A Landau-level droplet of five spin-polarized fermions at L = 23 with V₁, V₃ and V₅ repulsion: bounds from smaller clusters

Five spin-polarized fermions in the plane are restricted to one Landau level, with orbitals of angular momentum 0, 1, 2, … and total angular momentum L = 23, which leaves 57 states. A pair of relative angular momentum m (odd) has the energy V_m = 1 at m = 1, 0.5 at m = 3, 0.25 at m = 5 and 0 beyond. Bound the least interaction energy E.

Bounds are rounded outwards (lower ones down, upper ones up), the certificate's constant down, and the first term of each S(x) up. Gaps come from the printed numbers.

The energy is Σ V_m n_m, where n_m ≥ 0 is the mean number of pairs with that m, so conditions on the n_m bound it from below. The m of the 10 pairs sum to 5/2 times the part of L that isn't in the centre of mass, so Σ m n_m ≤ 5·23/2 = 57.5, a mean m ≤ 23/4. The optimum, on the convex hull of V_m, is n₃ = 3.125 and n₇ = 6.875, with V₃ = 0.5 and V₇ = 0, so E ≥ 3.125·0.5 + 6.875·0 → 1.56.

The guiding-centre structure factor at wave number √x is a mean square. Averaged over directions, that says S(x) = 2.5 exp(x/2) + Σ n_m L_m(x) ≥ 0, with Laguerre's L_m. With the first term rounded up, that optimum has S(0.6) ≈ 3.38 + 3.125·(−0.296) + 6.875·(−0.504) ≈ −1.0. Imposing it at 19 points up to x = 5 gives 1.99, at n₁ ≈ 1.74, n₃ ≈ 0.516 and n₇ ≈ 7.74 (rounded afterwards). The rounded certificate is V_m ≥ 0.802 − 0.0743 m + 0.544 L_m(0.5) for m = 1, 3, …, 23, so E ≥ 10·0.802 − 0.0743·57.5 − 0.544·3.22 ≥ 1.99.

Clusters give another bound. Let e_k(M) be the least energy of k particles with angular momentum M. Any k of the five have the same energy per pair as the whole, and a mean internal M ≤ 23(k − 1)/4, so the lower convex hull of e_k over all M ≤ 23 bounds that energy. Only M near the mean are listed, but the hull also takes in the others, bounded by diagonalization or by the hull for k − 1.
k = 3, mean M ≤ 23/2: for M = 7 to 16, e₃ ≥ 1.6289, 1.3359, 0.9606, 0.9606, 0.812, 0.4657, 0.4657, 0.4657, 0.1751, 0.1751. The hull rests on M = 9 and 12, so E ≥ (10/3)·[(1/6)·0.9606 + (5/6)·0.4657] ≥ 1.82.
k = 4, mean M ≤ 69/4: for M = 13 to 22, e₄ ≥ 2.4546, 2.0823, 2.0823, 1.9613, 1.6733, 1.3793, 1.3793, 1.2981, 1.1663, 0.8864. The hull rests on M = 14 and 18, so E ≥ (10/6)·[(3/16)·2.0823 + (13/16)·1.3793] ≥ 2.51.

From above, the best single configuration, in the orbitals 1, 4, 5, 6, 7, has n₁, n₃, …, n₁₅ ≈ 2.42, 1.27, 2.33, 1.29, 1.17, 1.10, 0.42, 0 and, from all its unrounded n_m, E ≤ 3.64. Diagonalization gives 1.56, 1.73, 2.48, 1.91, 1.05, 0.69, 0.37, 0.18 and E ≤ 3.05.
bound | largest matrix | E ≥ | gap/3.05 | time
pairs | 1 | 1.56 | 49% | –
pairs and S(x) | 1 | 1.99 | 35% | 5 ms
k = 3 | 21 | 1.82 | 40% | 10 ms
k = 4 | 72 | 2.51 | 18% | 10 ms

For L = 20 to 25, the best of these methods, rerun at each L, put E in [3.17, 3.49], [2.95, 3.49], [2.73, 3.29], [2.51, 3.05], [2.29, 2.87], [2.14, 2.59].